An entropy bound for a polygonal well

(a) A particle in the plane has H = −∇² + N² (ħ²/2m = 1), where N = max[|y|, |−2x − y|]. Enclose its lowest energy E₀.
(b) As in (a), with N = max[|y|, |−3x − y|].

Bounds are rounded outwards (lower ones down, upper ones up). Percentage gaps come from the rounded numbers as printed.

(a) Cut the polygon N ≤ 1 into triangles from the origin, which come in opposite pairs. Half of the polygon's sides are
  y = 1 from (0, 1) to (−1, 1): area 1/2, |∇N|² = 1
  −2x − y = 1 from (−1, 1) to (0, −1): area 1/2, |∇N|² = 5
So its area is A = 2(1/2 + 1/2) = 2, and |∇N|² has the mean μ = 2(1/2 + 5/2)/2 = 3.

The logarithmic Sobolev inequality and Gibbs's principle give βE₀ ≥ 2 + ln(πβ/Z) for every β > 0, where Z = ∫exp(−βN²) = A/β. The best β makes the right side 2. The logarithmic Sobolev bound is E₀ ≥ 2√(π/A) = 2√(π/2) = √2·√π > 2.50.

A maximum exceeds an average, so N² ≥ (1/5)y² + (4/5)(−2x − y)² = 16x²/5 + 16xy/5 + y². With that oscillator's matrix M, E₀ ≥ √(tr M + 2√det M) = √(21/5 + 2√(16/25)) = √145/5 > 2.40, which is worse.

The state exp(−aN²/2) has the energy μa + 1/a. The best width of the trial state gives E₀ ≤ 2√μ = 2√3 < 3.47.

So 2.50 ≤ E₀ ≤ 3.47, a gap of 28% of the upper bound. A grid gives about 2.88 (uncertified).

(b) Half of the polygon's sides are
  y = 1 from (0, 1) to (−2/3, 1): area 1/3, |∇N|² = 1
  −3x − y = 1 from (−2/3, 1) to (0, −1): area 1/3, |∇N|² = 10
So its area is A = 2(1/3 + 1/3) = 4/3, and |∇N|² has the mean μ = 2(1/3 + 10/3)/(4/3) = 11/2.

The logarithmic Sobolev bound is E₀ ≥ 2√(π/A) = 2√(3π/4) = √3·√π > 3.06.

A maximum exceeds an average, so N² ≥ (1/8)y² + (7/8)(−3x − y)² = 63x²/8 + 21xy/4 + y². With that oscillator's matrix M, E₀ ≥ √(tr M + 2√det M) = √(71/8 + 2√(63/64)) = √(71/8 + 3√7/4) > 3.29, which is better.

The best width of the trial state gives E₀ ≤ 2√μ = 2√(11/2) = √22 < 4.70.

So 3.29 ≤ E₀ ≤ 4.70, a gap of 30% of the upper bound. A grid gives about 3.81 (uncertified).